Stretching zero-point energy of dichloroacetyl bromide

Consider the 6 bonds of dichloroacetyl bromide (SMILES O=C(Br)C(Cl)Cl), with the dihedral O–C–C–H near 0°, leaving out all other motion: 1 and 2 are C–Cl (1.782 Å, a = 1.73 Å⁻¹); 3 is C–C (1.537 Å, a = 1.93 Å⁻¹); 4 is C–O (1.184 Å, a = 2.28 Å⁻¹); 5 is C–Br (1.954 Å, a = 1.62 Å⁻¹); 6 is C–H (1.096 Å, a = 1.96 Å⁻¹). With Δrᵢ a bond's extension and aᵢ its Morse parameter, let xᵢ = aᵢΔrᵢ ∈ ℝ, pᵢ = −i∂/∂xᵢ and yᵢ = 1 − exp(−xᵢ). Wilson's kinetic matrix and B3LYP/def2-SVP force constants, rounded and without couplings under 0.4%, give symmetric matrices g and f. In cm⁻¹, H = p·gp + y·fy, with

p·gp = 5.65(p₁² + p₂²) + 10.5p₃² + 12.8p₄² + 4.25p₅² + 69.7p₆² − 3.3(p₁p₂ + p₁p₃ + p₂p₃) − 2.9(p₁p₆ + p₂p₆) − 6.7p₃p₄ − 3.7p₃p₅ − 3.1p₃p₆ − 5.6p₄p₅,
y·fy = 27100(y₁² + y₂²) + 26300y₃² + 73100y₄² + 21800y₅² + 35800y₆² + 8100y₁y₂ + 3700(y₁y₃ + y₂y₃) + 1200(y₁y₅ + y₂y₅) + 750(y₁y₆ + y₂y₆) + 7700y₃y₄ + 3600y₃y₅ + 330y₃y₆ + 13000y₄y₅.

Bound its lowest eigenvalue E. All claims are about this model, not about experiment.

Bounds, including any figure marked "at least", are rounded outwards (lower ones down, upper ones up); within lower bounds, ε and d·η/2 are rounded up. The percentages below come from the printed numbers.

Uncoupled, each bond would be a Morse oscillator with energy √(gᵢᵢfᵢᵢ) − gᵢᵢ/4, in all 2·389.887 + 522.875 + 964.106 + 303.322 + 1562.214 = 4132.291. Since |2gᵢⱼpᵢpⱼ| ≤ ε(gᵢᵢpᵢ² + gⱼⱼpⱼ²) for ε = |gᵢⱼ|/√(gᵢᵢgⱼⱼ), and likewise for f, paying for the cross terms leaves the shares (0.418, 0.418, −0.054, 0.331, 0.343, 0.794) of the gᵢᵢ and (0.742, 0.742, 0.69, 0.749, 0.711, 0.968) of the fᵢᵢ. With a share that is negative, this way of separating the bonds gives no useful bound.

Completing a square with any vector field F(x) gives p·gp ≥ div F − F·g⁻¹F. Take F = N(y − η) for a matrix N with diagonal d, so that div F = Σdᵢ(1 − yᵢ), and put η = f⁻¹d/2. What remains is a quadratic form, and

E ≥ tr N − d·η/2 whenever f − Nᵀg⁻¹N ⪰ 0.

For N = diag(239.6, 239.6, 233, 653.5, 150, 1459) that matrix has the pivots 14200, 14200, 17200, 16200, 11200, 3.41, and E ≥ 2974.7 − 17.47. The choice N = √(gf) makes the matrix vanish. Its trace is half the sum of the harmonic frequencies 471.4, 649.8, 820.4, 1036.9, 1913.2, 3159.5, which before their rounding is at least 4025.56. It has d = (372.87, 372.87, 489.80, 949.50, 261.65, 1578.85) and η = (0.00522, 0.00522, 0.00736, 0.00581, 0.00337, 0.0219), whose unrounded values give d·η/2 ≤ 24.25.

From above, take the product of exp(−bᵢ(1 − mᵢ)xᵢ + bᵢyᵢ), with b = (69.26, 69.26, 50.05, 75.57, 71.62, 22.66) and means ⟨y⟩ = m = (0.00546, 0.00546, 0.00794, 0.00582, 0.00429, 0.0219). Its energy is 2054.64 (kinetic) + 2054.81 (variances) + 24.98 (m·fm). Ritz's method multiplies it by polynomials in y. Each distance below is to the best opposite bound, 4001.31 or 4001.78, relative to the anharmonic correction 24.25.

method | bound | distance | time
N diagonal | ≥ 2957.23 | 4310% | 40 ms
N on bonds that meet (24 entries) | ≥ 3980.3 | 89% | 50 ms
N full (36 entries) | ≥ 4001.31 | 1.9% | 20 ms
degree 0 (1 function) | ≤ 4134.5 | 549% | 40 ms
degree 2 (28 functions) | ≤ 4019.0 | 73% | 50 ms
degree 4 (210 functions) | ≤ 4004.4 | 13% | 60 ms
degree 6 (924 functions) | ≤ 4002.13 | 3.4% | 80 ms
degree 8 (3003 functions) | ≤ 4001.78 | 1.9% | 100 ms

So 4001.31 ≤ E ≤ 4001.78 for dichloroacetyl bromide, and the uncoupled value is too high by at least 130.

Forcing some entries of N to zero, and maximizing its trace again, shows what the 5 kinds of pair with the largest |NᵢⱼNⱼᵢ| are worth; the loss is the fall in the lower bound. Couplings are relative to the geometric mean of the diagonal, and the correlation of the y's is the Ritz state's.

pairs | bonds | in g | in f | correlation | loss
(3,4) | C–C, C–O | −0.289 | 0.088 | −0.178 | 150
(3,5) | C–C, C–Br | −0.277 | 0.075 | −0.203 | 120
(1,3) (2,3) | C–Cl, C–C | −0.214 | 0.069 | −0.146 | 120
(4,5) | C–O, C–Br | −0.380 | 0.163 | −0.241 | 160
(1,2) | C–Cl, C–Cl | −0.292 | 0.149 | −0.231 | 69

For other masses, recalculate the full N, and the Ritz value at degree 8 with b and m adapted to the new g. A deuteron on bond 6 makes g₆₆ = 37.6 and 3586.56 ≤ E ≤ 3587.04.

Gaps and ratios use the printed bounds unless stated. Intermediate decimals and uncertified values are each rounded from full precision. The final lower bound is that of the full N, kept to eight decimals.